The scattering length of the potential r e^(−r) + r e^(−3r) in the s wave, bounded by its Born series

In the continuum in three dimensions, H = −∇² + g v(r) (ħ = 1, mass ½), with v(r) = r e^(−r) + r e^(−3r). At zero energy and ℓ = 0 the radial function R approaches 1 − a/r. How tightly do N Born terms confine a at g = −0.39 and g = 8, and what changes with v multiplied by e^(−r)?

Bounds are rounded outwards (lower ones down, upper ones up), as is the limit on the eigenvalues x, but coefficients in formulas go to the nearest. Percentages, except shares of μ, come from the printed numbers.

Expand r R = Σ(−g)ⁿfₙ from the free solution f₀ = r. Later orders are bounded and solve −fₙ₊₁″ = v fₙ with fₙ₊₁(0) = 0. Then a = m₀g − m₁g² + m₂g³ − …, with mₙ = fₙ₊₁(∞).

v f₀ = r²e^(−r) + r²e^(−3r)
f₁ = 164/27 − (6 + 4r + r²)e^(−r) − (2/27 + 4r/27 + r²/9)e^(−3r)
m₀ = 164/27 ≈ 6.074074
v f₁ = 164r e^(−r)/27 − (6r + 4r² + r³)e^(−2r) + 164r e^(−3r)/27 − (164r/27 + 112r²/27 + 10r³/9)e^(−4r) − (2r/27 + 4r²/27 + r³/9)e^(−6r)
f₂ = 398129/46656 − (328/27 + 164r/27)e^(−r) + (15/4 + 37r/8 + 7r²/4 + r³/4)e^(−2r) − (328/729 + 164r/243)e^(−3r) + (541/1728 + 413r/576 + 157r²/432 + 5r³/72)e^(−4r) + (5/2916 + 37r/5832 + 7r²/972 + r³/324)e^(−6r)
m₁ = 398129/46656 ≈ 8.533286
m₂ ≈ 12.79829, m₃ ≈ 19.35063, m₄ ≈ 29.29284, m₅ ≈ 44.35171, m₆ ≈ 67.15410

These are moments of a positive measure μ on the eigenvalues x of the Birman–Schwinger kernel K = √v (−∇²)⁻¹ √v, and a = ∫ g dμ/(1 + gx). Here Tr K = 56/27 ≈ 2.0741, which exceeds each x, so 0 < x < 1/0.48. For g > −0.48, Jensen's inequality for dμ shows that (164g/27)/(1 + 398129g/283392) is below a for repulsion and above it for attraction. For x dμ it gives a ≤ 164g/27 − (398129g²/46656)/(1 + 1.49981g). For (1 − 0.48x)dμ, whose mean is (m₁ − 0.48m₂)/(m₀ − 0.48m₁) ≈ 1.20829, it gives a ≥ 4.70950g/(1 + 1.20829g) + 1.36458g/(1 + 25g/12). With m₀m₂ − m₁² ≈ 4.9208, m₀m₃ − m₁m₂ ≈ 8.3257 and m₁m₃ − m₂² ≈ 1.3282, the two-point Gauss rule sharpens the first formula to (164g/27 + 1.74365g²)/(1 + 1.69193g + 0.269912g²). Decimals are shown rounded, while these formulas, the Born sums and the bounds use unrounded ones. The tables use such rules for N moments, fixing nodes at the ends of the range as needed (Radau, Lobatto), and gaps are relative to a as found by direct integration.

At g = −0.39 the sector has no bound state, since 0.39 < 0.48:
N | Born sum | lower | upper | gap
1 | −2.369 | −12.64 | −2.36 | 186%
2 | −3.667 | −9.30 | −5.23 | 74%
3 | −4.426 | −6.32 | −5.495 | 15%
4 | −4.874 | −5.605 | −5.51858 | 1.6%
5 | −5.138 | −5.5210 | −5.519043 | 0.035%
6 | −5.294 | −5.519112 | −5.51905631 | 0.0010%
Direct integration (uncertified) gives −5.51905646, so the four-term sum misses by 12% and the Gauss rule by 0.0086%.

At g = 8 the series diverges, its radius being below m₀/m₁ ≈ 0.7118:
N | Born sum | lower | upper | gap
1 | 48.59 | 2.75 | 48.6 | 885%
2 | −497.5 | 3.97 | 17.7 | 265%
3 | 6055 | 4.15 | 6.58 | 47%
4 | −73210 | 5.03 | 6.36 | 26%
5 | 886700 | 5.04 | 5.240 | 3.9%
6 | −1.074×10⁷ | 5.1728 | 5.234 | 1.2%
7 | 1.301×10⁸ | 5.1733 | 5.1813 | 0.15%
Direct integration (uncertified) gives 5.1797, so the upper bound has 89% of the slack at N = 4.

With v multiplied by e^(−r):
v f₀ = r²e^(−2r) + r²e^(−4r)
f₁ = 51/128 − (3/8 + r/2 + r²/4)e^(−2r) − (3/128 + r/16 + r²/16)e^(−4r)
m₀ = 51/128 = 0.3984375
v f₁ = 51r e^(−2r)/128 + (3r/128 − r²/2 − r³/4)e^(−4r) − (51r/128 + 9r²/16 + 5r³/16)e^(−6r) − (3r/128 + r²/16 + r³/16)e^(−8r)
f₂ = 399601/5308416 − (51/512 + 51r/512)e^(−2r) + (69/4096 + 97r/2048 + 7r²/128 + r³/64)e^(−4r) + (301/41472 + 119r/4608 + 7r²/288 + 5r³/576)e^(−6r) + (15/65536 + 37r/32768 + 7r²/4096 + r³/1024)e^(−8r)
m₁ = 399601/5308416 ≈ 0.07527688
m₂ ≈ 0.01523469, m₃ ≈ 0.003110152
Now Tr K = 9/32 = 0.28125, so 0 < x < 1/3.5. For g > −3.5, 0.313405g/(1 + 0.162671g) + 0.0850320g/(1 + 2g/7) ≤ a ≤ 51g/128 − 0.0752769g²/(1 + 0.202382g). At g = −0.39 that is −0.1678290 ≤ a ≤ −0.16782138, around the integrated −0.1678221301, a gap of 0.0045% instead of 15%. The Gauss rule (51g/128 + 0.0159537g²)/(1 + 0.228971g + 0.00502341g²) gives a ≤ −0.1678221281. Numerically, the largest x is 1/4.891 instead of 1/0.6604, and its share of μ 91% instead of 92%.